Certified correlations of the spin-1 Heisenberg chain of linked triangles

Each cell n ∈ ℤ has spins aₙ, bₙ and cₙ of length 1 (ħ = 1), and

H = Σₙ [−aₙ·bₙ − bₙ·cₙ − aₙ·cₙ + 0.75 cₙ·aₙ₊₁].

Bound the mean of O = cₙ·aₙ₊₁, averaged over n, in every ground state, and then other correlations.

Bounds are rounded outwards (lower ones down, upper ones up). Widths come from the printed bounds.

The spectrum of O runs from −2 to 1. A matrix-product state of bond dimension χ = 48 has energy at most U = −3.9492 per cell. A ground state of H is a trial state for H + tΣₙO, so if that operator's energy is at least L(t), then t⟨O⟩ ≥ L(t) − U.

For t = 2, that operator is the sum of the translates of

K = −a₂·b₂ − b₂·c₂ − a₂·c₂ + 1.375 c₁·a₂ + 1.375 c₂·a₃.

The lowest sectors of K begin at −7.267 for total spin 1, −6.297 for 2 and −4.882 for 3. So ⟨O⟩ ≥ (−7.267 + 3.9492)/2 ≥ −1.659.

For t = −0.5, take

K = −a₁·b₁ − b₁·c₁ − a₁·c₁ + 0.25 c₁·a₂.

The lowest sectors of K begin at −3.3452 for total spin 2, −3.101 for 3 and −2.75 for 4. The lowest is a root of 32λ³ + 48λ² − 202λ − 15. So ⟨O⟩ ≤ (−3.346 + 3.9492)/(−0.5) ≤ −1.206.

Averaged over translations, any state's density matrix on the consecutive sites b₁, c₁, a₂, b₂, c₂, a₃, b₃ (written b₁…b₃) has equal marginals on its first and last four spins. Minimizing the energy over all such matrices, at round values of t picked with hindsight from the optimization below, gives:

t | L(t) | ⟨O⟩
−1 | −3.251 | ≤ −0.698
−0.5 | −3.322 | ≤ −1.254
−0.2 | −3.7284 | ≤ −1.104
0.5 | −4.748 | ≥ −1.598
1 | −5.522 | ≥ −1.573
2 | −7.159 | ≥ −1.605

With t optimized for each side, and shown rounded, the interval closes as follows. Each row rests on separate certificates, which are not printed. Widths are fractions of the operator's spectral range.

best cluster tried of each length, by L(0) | L(0) | best t (lower, upper) | ⟨O⟩ | width | time
a₁…a₂ | −4.092 | 1.57, −0.75 | −1.764 to −1.265 | 17% | 0.04 s
c₁…a₃ | −4.062 | 1.464, −0.75 | −1.653 to −1.265 | 13% | 0.07 s
a₁…c₂ | −4.062 | 1.464, −0.75 | −1.653 to −1.265 | 13% | 0.8 s
b₁…b₃ | −4.011 | 0.92, −0.695 | −1.573 to −1.266 | 10% | 0.7 s

Without any U, b₁…b₃ allows −2 to 1; with U = −3.74999 (χ = 1), −1.704 to −0.999; with U = −3.887 (χ = 2), −1.627 to −1.182; with U = −3.933 (χ = 4), −1.589 to −1.243.

The same method bounds other means. The last two columns, from the density matrix that gives L(0) and from the trial state, are uncertified.

operator | spectral range | proved on b₁…b₃ | width | at L(0) | trial state
aₙ·bₙ | 3 | 0.917 to 1 | 2.8% | 0.984 | 0.982
aₙ·cₙ | 3 | 0.866 to 1 | 4.5% | 0.969 | 0.951
cₙ·aₙ₊₁ | 3 | −1.573 to −1.266 | 10% | −1.430 | −1.380
(aₙ·bₙ)² | 3 | 1 to 1.036 | 1.2% | 1.000 | 1.000
(cₙ·aₙ₊₁)² | 3 | 2.262 to 2.862 | 20% | 2.562 | 2.479
bₙ·aₙ₊₁ | 3 | −1.392 to −0.999 | 13% | −1.200 | −1.126
aₙ·aₙ₊₁ | 3 | −1.371 to −0.884 | 16% | −1.141 | −1.034
bₙ·bₙ₊₁ | 3 | −1.373 to −1.016 | 12% | −1.283 | −1.143
aₙ·bₙ₊₁ | 3 | −1.345 to −0.862 | 16% | −1.163 | −1.039

These averages over n have consequences. The spins cₙ and aₙ₊₁ are entangled for at least some n, as −1.266 < −1, the limit for separable states. The spins bₙ and bₙ₊₁ are entangled for at least some n, as −1.016 < −1.